Four neutrons in the 0i13/2 shell with an attraction in J = 2 pairs alone: bounds on the lowest I = 12 level

Four neutrons occupy one j = 13/2 orbit, a finite basis of 14 states. In MeV,
H = −n₂,
where n_J counts the pairs of angular momentum J = 0, 2, …, 12. The lowest level thus has as many J = 2 pairs as its quantum numbers permit. Bound E, the lowest of the four levels with total spin I = 12.

After allowing for any numerical error, bounds are rounded outwards (lower ones down, upper ones up), and the certificate's collected terms down. Gaps and percentages come from the printed numbers.

⟨H⟩ depends only on the mean n_J ≥ 0, so minimizing it under any conditions that every state obeys bounds E from below. There are 4·3/2 = 6 pairs, so E ≥ 6·(−1) = −6. Written as a sum over pairs, I² fixes X = 6 n₂ + 20 n₄ + 42 n₆ + 72 n₈ + 110 n₁₀ + 156 n₁₂ at I(I + 1) + 4·2·j(j + 1) = 156 + 390 = 546. These sum rules give −2.60, at n₂ = 13/5 and n₁₂ = 17/5.

The square of the rank-k multipole operator (k = 2, …, 13) can't be negative. Recoupled into pairs, it is G_k = 4 + 2 Σ R_k(J) n_J ≥ 0, with R_k(J) = −14{13/2 13/2 J; 13/2 13/2 k} (a 6j symbol). With v particles unpaired (the seniority), the quasi-spin Casimir gives n₀ = (4 − v)(12 − v)/28. The levels divide into 1 with v = 2 and 3 with v = 4, so n₀ ≤ 5/7.

Of these 13 inequalities the minimum violates one. Each step imposes the violated one that raises the bound most. Bounds come from the unrounded minima.
1. G₃ = 4 − (48620 n₀ + 31603 n₂ + 2105 n₄ − 19994 n₆ − 16654 n₈ + 10725 n₁₀ + 17303 n₁₂)/24310 is −1.8 there. Imposing G₃ ≥ 0 gives E ≥ −2.02, at n₂ ≈ 2.02, n₈ ≈ 1.04 and n₁₂ ≈ 2.94.
Now all 13 hold. For a certificate, subtract the conditions with rounded multipliers, collect terms, and give all 6 pairs the lowest coefficient:
H ≥ H − 0.3244 G₃ − 0.005394 (X − 546)
≥ 1.647 + 0.648 n₀ − 0.611 n₂ − 0.080 n₄ − 0.494 n₆ − 0.611 n₈ − 0.451 n₁₀ − 0.611 n₁₂
≥ 1.647 − 6·0.611 ≥ −2.02.
Leaving out one group at a time, the linear program falls to −2.60 without the odd-rank G_k, and can spare seniority or the even-rank G_k.

Trial states in this sector bound E from above. The one of seniority 2, with n_J ≈ 0.71, 0.30, 0.26, 0.56, 0.93, 1.20, 2.03, gives E ≤ −0.29. One of greatest G₂, with n_J ≈ 0.61, 0.15, 0.70, 0.68, 0.69, 0.91, 2.26, gives E ≤ −0.15. The best I = 12 vector in 15 determinants (10 ms), with n_J ≈ 0.02, 0.76, 0.28, 0.67, 0.93, 1.76, 1.58, gives E ≤ −0.75. The best vector's excess of 1.27 MeV over −2.02 comes from the certificate's terms (multiplier times value in the unrounded state), led by 0.3244·2.23 for G₃ (57%), 0.16·1.76 for n₁₀ (22%), 0.531·0.280 for n₄ (12%) and 0.117·0.667 for n₆ (6%).

For O of the form a†a†a† (T1) or a†a†a (T2), the three-body terms of O†O + OO† ≥ 0 cancel, which leaves 34 matrix conditions on the n_J, of size ≤ 7. Step 1 violates ten, above all T2 at rank 7/2. That one implies −80 n₀ − 47 n₂ + 173 n₄ + 80 n₆ − 19 n₈ + 109 n₁₀ − 35 n₁₂ ≥ 0, where step 1 has −218, and this cut alone gives −1.77. With all 34, a minimum (uncertified) has n_J ≈ 0, 1.46, 0.12, 0.59, 0.45, 1.08, 2.30.
conditions | E ≥ | gap | time
sum rules | −2.60 | 185% | <1 ms
linear program | −2.02 | 127% | 1 ms
+ T1 | −2.02 | 127% | 20 ms
+ T2 | −1.47 | 72% | 40 ms
Gaps to the upper bound are shares of the 1 MeV spread of the pair energies. So −1.47 ≤ E ≤ −0.75 MeV, with the lower bound from the T2 row, whose own certificate isn't printed.

Adding ⟨H⟩ ≤ −0.75 and extremizing each n_J encloses its mean in the true lowest state.
J | linear program | + T1, T2
0 | 0.00 to 0.72 | 0.00 to 0.67
2 | 0.75 to 2.02 | 0.75 to 1.47
4 | 0.00 to 2.05 | 0.00 to 1.54
6 | 0.00 to 2.44 | 0.00 to 2.24
8 | 0.00 to 3.24 | 0.00 to 2.47
10 | 0.00 to 4.93 | 0.20 to 3.60
12 | 0.00 to 3.26 | 0.41 to 2.78
An average state has n₂ = 30/91, so the lowest one has at least 2.2 times as many J = 2 pairs.